The monomer–dimer gas on the stacked trellis lattice with two types of bond

The infinite stacked trellis lattice has sites A and B in each cell (r₁,r₂,r₃). With a bare letter meaning cell 0, the bonds of type 1 are the translates of A–A(0,0,1), A–B, A–B(−1,0,0), A–B(0,−1,0) and B–B(0,0,1); those of type 2 are the translates of A–A(1,0,0) and B–B(1,0,0). Dimers cover bonds, no two sharing a site, with activity z on type 1 and 2z on type 2, where z = 1/4. Bound the pressure p = lim (ln Z)/N per site.

Bounds are rounded outwards (lower ones down, upper ones up). Gaps and percentages come from the printed numbers.

By Heilmann–Lieb the matching polynomial's roots are real, with squares x ≤ 4×8 = 32, as a path continues along bonds of total weight at most 8. So p is the mean of g(x) = ½ ln(1 + (1/4)x), whose derivatives alternate in sign. By Godsil, ⟨xᵏ⟩ counts closed walks of length 2k on the tree of self-avoiding paths, each outward step weighted by its activity over z.

From any site, the paths of 1, 2, … steps weigh 9, 68, 504, 3652, 26376, and the closed walks of 2, 4, … steps 9, 9² + 5×8 + 2×2×7 = 149, 9³ + 2×9×68 + 5×8² + 2×2×7² + 504 = 2973, then 65057 and 1504529.
With two rings of 3 bonds per cell, of total weight 4, the mean first departs from that on the tree of all non-reversing paths at k = 3: 2985 − 6×4/2 = 2973.

For k = 0, 1, …, the moments mₖ = ⟨xᵏ⟩ begin 1, 9, 149, 2973, 65057, 1504529, 36100433, 889324613. The means of (32 − x)xᵏ begin 23, 139, 1795, 30079, 577295, 12044495.

A Gauss, Radau or Lobatto rule replaces the spectrum by a few weighted nodes with the same moments up to order K, fixing none, one or both ends of x's range as nodes. The others are the roots of a polynomial that is orthogonal under the weight which vanishes at those ends. The rule integrates a Hermite interpolant of g, whose remainder has one sign, so rules with a node at 0 give lower bounds and the others upper bounds.
K = 1: Lobatto gives (23/32) g(0) + (9/32) g(32), so p ≥ 0.308.
   Gauss gives g(9), so p ≤ 0.590.
K = 2: Radau gives (68/149) g(0) + (81/149) g(149/9), so p ≥ 0.444.
   Radau gives (529/597) g(139/23) + (68/597) g(32) ≈ 0.40788 + 0.12514, so p ≤ 0.534.
K = 3: Lobatto gives 0.38238 g(0) + 0.56395 g(1795/139) + 0.053666 g(32) ≈ 0 + 0.4066 + 0.0590, so p ≥ 0.465.
   Gauss, from the roots of x² − 24x + 67, gives 0.6709 g(12 − √77) + 0.32906 g(12 + √77) ≈ 0.1983 + 0.3000, so p ≤ 0.499.
K = 4: Radau, from the roots of 1139x² − 35634x + 213691, gives 0.2934 g(0) + 0.48918 g(8.0875) + 0.2174 g(23.20) ≈ 0 + 0.270 + 0.208, so p ≥ 0.478.
   Radau, from the roots of 5491x² − 110578x + 239739, gives 0.5958 g(2.471) + 0.3772 g(17.67) + 0.02698 g(32) ≈ 0.143 + 0.319 + 0.030, so p ≤ 0.492.
K = 5: Lobatto, from the roots of 239739x² − 6563050x + 32874571, gives 0.2606 g(0) + 0.45985 g(6.6004) + 0.2654757 g(20.77538) + 0.014046 g(32) ≈ 0 + 0.22408 + 0.24205 + 0.01543, so p ≥ 0.4815.
   Gauss, from the roots of 7837x³ − 302498x² + 2845877x − 3840092, gives 0.4854 g(1.615) + 0.36195 g(12.284) + 0.1526 g(24.70) ≈ 0.0823 + 0.2541 + 0.1504, so p ≤ 0.4868.

Gaps are relative to the last row's midpoint, p ≈ 0.485, and K = 9 is skipped.
K | p ≥ | p ≤ | gap/p
6 | 0.4835 | 0.4858 | 0.47%
7 | 0.48399 | 0.48492 | 0.19%
8 | 0.48433 | 0.48474 | 0.085%
10 | 0.484477 | 0.484554 | 0.016%
These rules and 10 exact moments took 2 s. The Mayer series begins 9/8 − 149/64 + 991/128 − 65057/2048 ≈ −25.23, with growing terms. Over a range of z, K = 8 gives:
z | p ≥ | p ≤
1/16 | 0.197652 | 0.197654
1/8 | 0.320056 | 0.320087
1/4 | 0.48433 | 0.48474
1/2 | 0.6876 | 0.6904
1 | 0.922 | 0.934
5/2 | 1.265 | 1.305

The covered share of the sites is ρ = ⟨zx/(1 + zx)⟩. Its derivatives in x alternate too, and the rules without the top node are Padé approximants. These are the first few.
ρ ≤ 9z/(1 + 9z) ≤ 0.6924
ρ ≥ 81z/(9 + 149z) ≥ 0.4378
ρ ≤ (9z + 67z²)/(1 + 24z + 67z²) ≤ 0.5755
ρ ≥ (10251z + 150995z²)/(1139 + 35634z + 213691z²) ≥ 0.5127
ρ ≤ (70533z + 1554769z² + 3840092z³)/(7837 + 302498z + 2845877z² + 3840092z³) ≤ 0.5441
K = 10 gives 0.53378 ≤ ρ ≤ 0.53438. The Bethe approximation, which ignores rings, gives p ≈ 0.48483, and that lies 0.057% of p above the upper bound.